Density-matrix conditions for a seven-site cluster with 10 bonds in the extended Hubbard model

The seven sites have one orbital each, and the 10 bonds are 1–2–3–4–5–6, 1–4, 1–5, 2–6, 3–6 and 3–7. The Hamiltonian is H = −t Σ hᵢⱼ + U Σ nᵢ↑nᵢ↓ + V Σ (nᵢ − 1)(nⱼ − 1), where hᵢⱼ = Σσ (c†ᵢσ cⱼσ + h.c.) hops along a bond. Here t = −1, U = 8 and V = 2 on the bonds, so energies are in units of |t|.

We bound E₀, the lowest energy of this finite lattice model with seven electrons and any spin, by minimizing ⟨H⟩ under conditions that every two-electron density matrix obeys. The dual solutions are verified in interval arithmetic.

Bounds are rounded outwards (lower ones down, upper ones up, after a tiny safety margin that can shift even round values). Gaps, gains and their percentages come from the printed numbers.

The one-electron levels are −2.172, −2, −0.542, 0, 0.468, 1.187 and 3.059, so seven free electrons leave an open shell, with one in the orbital at 0. The best determinant found gives E₀ ≤ −2.488 and a Lanczos vector of spin 1/2 over 1225 determinants gives E₀ ≤ −3.169, a correlation energy of 0.681.

Averaged over spin rotations and the symmetry (1↔5, 2↔6), the one- and two-electron density matrices have 365 distinct entries, which fix ⟨H⟩ and are tied by ⟨Σnᵢ⟩ = 7 and ⟨c†c(Σnᵢ − 7)⟩ = 0. Condition D asks for ⟨A†A⟩ ≥ 0 for every combination A of products cc, which gives blocks of 28 singlet and 21 triplet pairs. Alone, it lets all 21 electron pairs take the ground state of two electrons with the one-body terms divided by 6, after the products of charges are expanded. That energy is at least −2.6079 for a singlet and −2.6223 for a triplet, so E₀ ≥ 20 + 21×(−2.6223) = −35.0683. This puts 3.30 electrons in one orbital.

Q does the same for c†c†, and G for c†c less a constant, with 49 charge and 49 spin operators. T1 and T2 ask for ⟨A†A + AA†⟩ ≥ 0 with A made of ccc or of c†cc, in which three-electron terms cancel; T2 has 343 spin-½ and 147 spin-3/2 operators. Symmetry splits the blocks further.

conditions | largest block | seconds | E₀ ≥ | gap/correlation energy
DQ | 18 | 0.1 | −20.001 | 2472%
DG | 29 | 0.2 | −4.056 | 130%
DQG | 29 | 0.3 | −3.946 | 114%
DQG + T1 | 60 | 0.7 | −3.593 | 62%
DQG + T2 terms within a bond | 41 | 0.4 | −3.941 | 113%
DQG + T2 terms on any two sites | 77 | 0.5 | −3.706 | 79%
DQG + T1 + T2 | 185 | 4.7 | −3.440 | 40%
DQG at Sᶻ = ½, without the spin average | 57 | 2.6 | −3.828 | 97%

The optima found violate the missing conditions by these lowest eigenvalues, for A with a unit vector of coefficients over distinct products of spin orbitals.

optimum | Q (singlet, triplet) | G (charge, spin) | T1 (spin ½, 3/2) | T2 (spin ½, 3/2)
D | −2.3, −0.75 | −8.3, −1.7 | −2.4, −0.75 | −8.3, −1.7
DQ | imposed | −2.0, −0.77 | −0.50, −0.50 | −2.0, −1.7
DG | −0.10, −0.012 | imposed | −0.16, −0.056 | −0.23, −0.12
DQG | imposed | imposed | −0.093, −0.051 | −0.13, −0.088
DQG + T1 | imposed | imposed | imposed | −0.028, −0.033

A most violated T2 operator at the DQG optimum has 0.4%, 58.0% and 41.6% of its weight on one, two and three sites. Of the 0.506 that T1 and T2 gain together, T1 alone brings 70% and T2 within bonds 1%. Taking one block out of DQG lowers its unrounded bound by 15.030 for G's charge block, 0.345 for G's spin block, 0.109 for Q's singlets, 0.080 for D's singlets and 0.004 for Q's triplets, and by under 0.001 for D's triplets. Some of the uncertified optimal moments compare with the symmetry-averaged trial state's as follows.

moment | DQ | DQG | all five | trial state
⟨n₁⟩ | 1.000 | 1.002 | 1.000 | 1.000
⟨n₂⟩ | 1.000 | 0.999 | 1.000 | 1.001
⟨n₃⟩ | 1.000 | 0.998 | 1.000 | 0.999
⟨n₄⟩ | 1.000 | 1.002 | 1.001 | 1.000
⟨n₇⟩ | 1.000 | 0.998 | 0.999 | 0.999
⟨n₁↑n₁↓⟩ | 0.000 | 0.061 | 0.063 | 0.057
⟨n₂↑n₂↓⟩ | 0.000 | 0.061 | 0.065 | 0.054
⟨n₃↑n₃↓⟩ | 0.000 | 0.077 | 0.080 | 0.073
⟨n₄↑n₄↓⟩ | 0.000 | 0.063 | 0.065 | 0.049
⟨n₇↑n₇↓⟩ | 0.000 | 0.034 | 0.036 | 0.035
⟨h₁₂⟩ | 0.000 | −0.589 | −0.649 | −0.735
⟨h₁₄⟩ | 0.000 | −0.679 | −0.632 | −0.449
⟨h₁₅⟩ | 0.000 | −0.593 | −0.471 | −0.463
⟨h₂₃⟩ | 0.000 | −0.567 | −0.462 | −0.387
⟨h₂₆⟩ | 0.000 | −0.746 | −0.686 | −0.460
⟨S₁·S₂⟩ | 0.000 | −0.177 | −0.303 | −0.481
⟨S₁·S₄⟩ | 0.000 | −0.248 | −0.240 | −0.157
⟨S₁·S₅⟩ | 0.000 | −0.194 | −0.130 | −0.216
⟨S₂·S₃⟩ | 0.000 | −0.142 | −0.102 | −0.114
natural occupation 3 | 1.000 | 1.343 | 1.342 | 1.252
natural occupation 4 | 1.000 | 0.974 | 0.917 | 0.863
natural occupation 5 | 1.000 | 0.642 | 0.687 | 0.839

As the electron number N varies, the first three rungs give these lower bounds.

N | best determinant | trial spin | E₀ ≤ | DQ | DG | DQG | last gap/correlation energy
3 | −1.144 | 1/2 | −1.635 | −3.240 | −1.869 | −1.860 | 46%
4 | −4.041 | 0 | −4.942 | −9.715 | −5.212 | −5.211 | 30%
5 | −4.786 | 1/2 | −5.713 | −14.276 | −6.404 | −6.387 | 73%
6 | −4.015 | 0 | −5.096 | −18.193 | −6.287 | −6.228 | 105%
7 | −2.488 | 1/2 | −3.169 | −20.001 | −4.056 | −3.946 | 114%
8 | 3.854 | 0 | 2.628 | −10.182 | 0.839 | 1.643 | 80%
9 | 11.340 | 1/2 | 10.079 | 2.361 | 7.825 | 9.461 | 49%